Certifying the spin gap of a C₁₂H₁₂ non-Kekulé diradical with one heptagon in the Pariser–Parr–Pople model

The molecule is C₁₂H₁₂, with the SMILES [CH2]C(=C)C1=CC(=C)C=CC([CH2])=C1. Its 12 carbons, numbered in that order, have one π orbital each, and the 12 bonds are 1–2–3, 4–5–6–7, 8–9–10–11, 2–4, 4–12, 6–8 and 10–12. The Hamiltonian is H = −t Σ hᵢⱼ + U Σ nᵢ↑nᵢ↓ + Σ Vᵢⱼ(nᵢ − 1)(nⱼ − 1), where hᵢⱼ = Σσ (c†ᵢσ cⱼσ + h.c.) hops along a bond. Here t = 2.4 eV and U = 11.13 eV. The geometry is idealized as flat, with bonds of 1.4 Å, regular rings, radial bonds from the rings and 120° angles in the chains; 1–2–4–5 is trans. The last sum has each pair of atoms once. At r Å apart, Vᵢⱼ is the Mataga–Nishimoto form U/(1 + Ur/14.4) rounded to 0.01 eV, which at the shortest distances gives 5.35 eV at 1.40 Å, 3.93 eV at 2.37 Å and 3.87 eV at 2.425 Å.

For 12 π electrons in this finite lattice model, E(S) is the lowest energy with total spin S. Which spin lies lowest, and by how much?

Bounds are rounded outwards (lower ones down, upper ones up). Gaps and ratios come from the rounded numbers.

The Hückel levels are −5.4363, −4.2360, −3.8833, −2.4000, −0.9775, 0 (twice), 1.4833, 1.7829, 3.6534, 4.8000 and 5.2135 eV, so 12 free electrons leave an open shell, with two in the two orbitals at 0 eV. That level is spanned by |1⟩ − |3⟩ and |5⟩ − |7⟩ + |11⟩ − |12⟩, which share no atom. The odd ring on atoms 4, 5, 6, 8, 9, 10 and 12 puts the graph outside Lieb's theorem. The table has the first four of the seven possible spins.

S | multiplets | free electrons | E(S) ≤ (Lanczos vector)
0 | 226,512 | −33.87 | −20.480
1 | 382,239 | −33.87 | −20.375
2 | 196,625 | −31.41 | −18.978
3 | 44,044 | −27.22 | −16.589

The trial states suggest Δ = E(1) − E(0) ≈ 0.105 eV, but a positive lower bound on Δ needs a lower bound on E(1) above −20.480 eV. We minimize ⟨H⟩ over moments for which ⟨A†B⟩ is a positive semidefinite matrix, and verify the dual solution in interval arithmetic. The sector enters as ⟨A†Z⟩ = 0 for Z = Σnᵢ − 12 and the total Sᶻ − S and S⁺, which annihilate a multiplet's top state. Moments are averaged over the symmetry (1↔3, 5↔12, 6↔10, 7↔11, 8↔9). Rung 0 draws A and B from 1, cᵢσ, nᵢ, nᵢ↑nᵢ↓, cᵢ↑cᵢ↓ and the spins Sᵢ, and each later rung adds a family, all together with adjoints, spin-rotated images and i ↔ j.

rung | added | moments | seconds | E(0) ≥ | E(1) ≥ | Δ ≥ | Δ ≤
0 | – | 261 and 474 | 0.4 | −33.833 | −33.833 | −13.353 | 13.458
1 | nᵢ↓cᵢ↑ on the 12 atoms | 364 and 680 | 0.7 | −24.383 | −23.915 | −3.435 | 4.008
2 | c†ᵢσ cⱼσ′ and cᵢσ cⱼσ′ on the 12 bonds | 794 and 1818 | 8.0 | −22.690 | −22.263 | −1.783 | 2.315
3 | Sᶻᵢcⱼ↑ + S⁻ᵢcⱼ↓ on the 12 bonds | 1139 and 2508 | 14 | −21.576 | −21.408 | −0.928 | 1.201
4 | nᵢcⱼ↑ on the 12 bonds | 1691 and 3628 | 36 | −21.412 | −21.254 | −0.774 | 1.037

No rung proves Δ > 0: the last leaves 0.879 eV between the bounds on E(1), which is 8.4 times the expected gap. The differences of each rung's two lower bounds, 0.468, 0.427, 0.168 and 0.158 eV from rung 1 on, are only estimates. At rung 2, a rotation-invariant mixture with only ⟨S²⟩ ≥ 2 has 794 moments and gives E(1) ≥ −22.664 eV, a loss of 0.401 eV. Keeping Sᶻ = 1 but dropping the condition on S⁺ gives −22.294 eV, a loss of 0.031 eV.

Some uncertified moments at rung 4, beside the symmetry-averaged trial states', are:

moment | S = 0, optimum | S = 0, trial | S = 1, optimum | S = 1, trial
⟨Sᶻ₁⟩ | 0.000 | 0.000 | 0.250 | 0.284
⟨Sᶻ₂⟩ | 0.000 | 0.000 | −0.054 | −0.070
⟨Sᶻ₄⟩ | 0.000 | 0.000 | −0.010 | −0.053
⟨Sᶻ₅⟩ | 0.000 | 0.000 | 0.122 | 0.183
⟨Sᶻ₆⟩ | 0.000 | 0.000 | −0.025 | −0.050
⟨Sᶻ₇⟩ | 0.000 | 0.000 | 0.170 | 0.149
⟨Sᶻ₈⟩ | 0.000 | 0.000 | 0.015 | −0.005
⟨h₁₂⟩ | 1.147 | 1.156 | 1.151 | 1.169
⟨h₂₄⟩ | 0.752 | 0.689 | 0.722 | 0.620
⟨h₄₅⟩ | 1.094 | 1.095 | 1.092 | 1.109
⟨h₅₆⟩ | 0.970 | 0.886 | 0.975 | 0.889
⟨h₆₇⟩ | 1.219 | 1.345 | 1.196 | 1.340
⟨h₆₈⟩ | 0.852 | 0.707 | 0.857 | 0.706
⟨h₈₉⟩ | 1.399 | 1.495 | 1.375 | 1.496
electrons per orbital at −0.9775 | 1.656 | 1.698 | 1.599 | 1.700
electrons per orbital at 0.0000 | 1.017 | 1.000 | 1.012 | 1.000
electrons per orbital at 1.4833 | 0.233 | 0.223 | 0.274 | 0.220
electrons per orbital at 1.7829 | 0.214 | 0.252 | 0.253 | 0.239

For the plain Hubbard model on the same graph, in units of t, the first rungs give these lower bounds on Δ.

model | E(0) ≤ | E(1) ≤ | difference | rung 1 | rung 2 | rung 3
Hubbard, U = 1t | −11.540 | −11.528 | 0.012 | −0.189 | −0.185 | −0.076
Hubbard, U = 2t | −9.450 | −9.418 | 0.032 | −0.537 | −0.501 | −0.195
Hubbard, U = 4t | −6.527 | −6.477 | 0.050 | −1.012 | −0.900 | −0.354